Casimir bounds for Fe₈ as a sulfide-bridged singly bridged double cubane

Sites 1, 2, 3, 6, 7, 8 are Fe³⁺ (s = 5/2); sites 4, 5 are Fe²⁺ (s = 2). H = Σ J Sᵢ·Sⱼ over 13 bonds (model values, cm⁻¹):
J = 200 on 1–2, 1–3, 2–3, 6–7, 6–8, 7–8
J = 150 on 4–5
J = 100 on 1–4, 2–4, 3–4, 5–6, 5–7, 5–8
Bound E₀, the lowest of its 1,166,400 energies, by splitting H into solvable pieces.

Bounds are rounded outwards (lower ones down, upper ones up). Gaps, the slack and its shares come from the printed numbers.

If H is a sum of pieces, E₀ is at least the sum of their lowest eigenvalues. S(A) sums the spins on the sites A, so S(A)² = Σ s(s+1) + 2Σ Sᵢ·Sⱼ. Two such spins of sizes a and b, coupled to c (written a ⊗ b → c), have S(A)·S(B) = [c(c+1) − a(a+1) − b(b+1)]/2. Images are under the 72 symmetries generated by (2 3), (7 8), (6 7), (1 2) and (1 6)(2 7)(3 8)(4 5).

Minimizing each bond, E₀ ≥ −6×200×(5/2)×(5/2 + 1) − 6×100×2×(5/2 + 1) − 150×2×(2 + 1) = −15600. That would need S₄·S(1,2,3,5) = −3×7 − 6 = −27, below its minimum −21.

A star is a site with some of its neighbours. A linear program shares the couplings among stars:
  100 S₁·S(2,3,4) ≥ −100×(5/2)×(7 + 1) = −2000; likewise S₂·S(1,3,4), S₃·S(1,2,4), S₆·S(5,7,8), S₇·S(5,6,8) and S₈·S(5,6,7)
  150 S₄·S₅ ≥ −150×2×(2 + 1) = −900
Pairs in several pieces get their full J: 2×100 = 200 on 1–2 (and pairs equivalent by symmetry). So E₀ ≥ −6×2000 − 900 = −12900. No weights do better: ⟨Sᵢ·Sⱼ⟩ = −7.5 on 1–2, 1–3, 2–3, 6–7, 6–8, 7–8; −5 on 1–4, 2–4, 3–4, 5–6, 5–7, 5–8; −6 on 4–5 obeys all such inequalities at this energy. But it makes S(1,2,3,4)² = 32.25 + 2×(−3×7.5 − 3×5) = −42.75, below its minimum 0.75.

Adding triangles and tetrahedra:
  50 S(1,2,3,4)² ≥ 50×(1/2)×(3/2) = 37.5; likewise S(5,6,7,8)²
  50 S(1,2,3)² ≥ 50×(1/2)×(3/2) = 37.5; likewise S(6,7,8)²
  150 S₄·S₅ ≥ −150×2×(2 + 1) = −900
Pairs in several pieces get their full J: 2×100 = 200 on 1–2 (and pairs equivalent by symmetry). Subtract the squares' s(s+1) terms, 600×8.75 + 100×6 = 5850. So E₀ ≥ 2×37.5 + 2×37.5 − 900 − 5850 = −6600. Bicliques such as S(1,2)·S(3,4) gain nothing.

S(A)², S(B)² and S(A)·S(B) commute, so mixed pieces are solvable too, bonded or not:
  75 S₄·S(1,2,3,5) + 22.5 S(1,2,3,5)² is least at 2 ⊗ 5/2 → 1/2: 75×(−7) + 22.5×8.75 = −328.125 [2 images]
  25 S₄·S(1,2,3) + 25 S(1,2,3)² is least at 2 ⊗ 3/2 → 1/2: 25×(−4.5) + 25×3.75 = −18.75 [2 images]
  −45 S₄·S(6,7,8) + 52.5 S(6,7,8)² is least at 2 ⊗ 1/2 → 5/2: −45×1 + 52.5×0.75 = −5.625 [2 images]
Pairs in several pieces get their full J: 105 + 50 + 45 = 200 on 1–2; 75 + 25 = 100 on 1–4; 45 − 45 = 0 on 1–5; 2×75 = 150 on 4–5 (and pairs equivalent by symmetry). Subtract the squares' s(s+1) terms, 45×6 + 600×8.75 = 5520. So E₀ ≥ −2×328.125 − 2×18.75 − 2×5.625 − 5520 = −6225.

Any state's mean energy bounds E₀ from above. A collinear state with 2, 3, 5, 6 down frustrates 1–4, 2–3, 5–6, 7–8 and gives −4×1250 − 600 − 4×500 + 2×500 + 2×1250 = −4100. In a coupled state Sᵢ acts as gᵢS(A) (projection theorem), with g = 1 at first. Joining A to B adds the energy K times the product S(A)·S(B), where K = Σ J gᵢgⱼ over the bonds between them:
  S₆ with S₇, 5/2 ⊗ 5/2 → 3: product (12 − 8.75 − 8.75)/2 = −2.75, K = 200, energy −550; g scales by 1/2 and 1/2.
  S(6,7) with S₈, 3 ⊗ 5/2 → 1/2: product (0.75 − 12 − 8.75)/2 = −10, K = 2×200×(1/2) = 200, energy −2000; g scales by (12 − 10)/0.75 = 8/3 and −5/3.
  S₄ with S(6,7,8), 2 ⊗ 1/2 → 5/2: product (8.75 − 6 − 0.75)/2 = 1, K = 0, energy 0; g scales by (6 + 1)/8.75 = 4/5 and 1/5.
  S₁ with S₂, 5/2 ⊗ 5/2 → 3: product (12 − 8.75 − 8.75)/2 = −2.75, K = 200, energy −550; g scales by 1/2 and 1/2.
  S(4,6,7,8) with S₅, 5/2 ⊗ 2 → 1/2: product (0.75 − 8.75 − 6)/2 = −7, K = 150×(4/5) + 2×100×(4/15) + 100×(−1/3) = 140, energy −980; g scales by (8.75 − 7)/0.75 = 7/3 and −4/3.
  S₃ with S(4…8), 5/2 ⊗ 1/2 → 3: product (12 − 8.75 − 0.75)/2 = 1.25, K = 100×(28/15) = 560/3, energy 700/3; g scales by (8.75 + 1.25)/12 = 5/6 and 1/6.
  S(1,2) with S(3…8), 3 ⊗ 3 → 0: product (0 − 12 − 12)/2 = −12, K = 2×200×(1/2)×(5/6) + 2×100×(14/45)×(1/2) = 1780/9, energy −7120/3.
So E₀ ≤ −2×550 − 2000 − 980 + 700/3 − 7120/3 = −6220, with S = 0.

method | certified E₀ | relative gap to −6221.22
13 bonds | ≥ −15600.0 | 151%
+ 46 stars | ≥ −12900.0 | 107%
+ 10 triangles and tetrahedra | ≥ −6600.0 | 6.1%
+ 6 bicliques | ≥ −6600.0 | 6.1%
6 pieces as above | ≥ −6225.0 | 0.061%
SDP, ⟨O†O⟩ ≥ 0 for O linear in the spins (5 moments, <0.1 s) | ≥ −6450.1 | 3.7%
SDP, O quadratic (37 moments, <0.1 s) | ≥ −6223.4 | 0.035%
collinear | ≤ −4100.0 | 34%
coupled | ≤ −6220.0 | 0.020%
matrix-product state (2 multiplets kept, S = 0, 1 s) | ≤ −6221.22 | 0

Uncertified ⟨Sᵢ·Sⱼ⟩, averaged over images, in the matrix-product state (coupled state in brackets): −4.25 (−4.25) on 1–2, −0.48 (−0.47) on 1–4, −5.55 (−5.60) on 4–5. The last split's slack, −6221.22 + 6225 = 3.78, divides among its pieces by how far their means in that state (from unrounded correlations) exceed their minima:
piece | mean | minimum | share with images
25 S₄·S(1,2,3) + 25 S(1,2,3)² | −17.326 | −18.75 | 75%
−45 S₄·S(6,7,8) + 52.5 S(6,7,8)² | −5.346 | −5.625 | 15%
75 S₄·S(1,2,3,5) + 22.5 S(1,2,3,5)² | −327.94 | −328.125 | 10%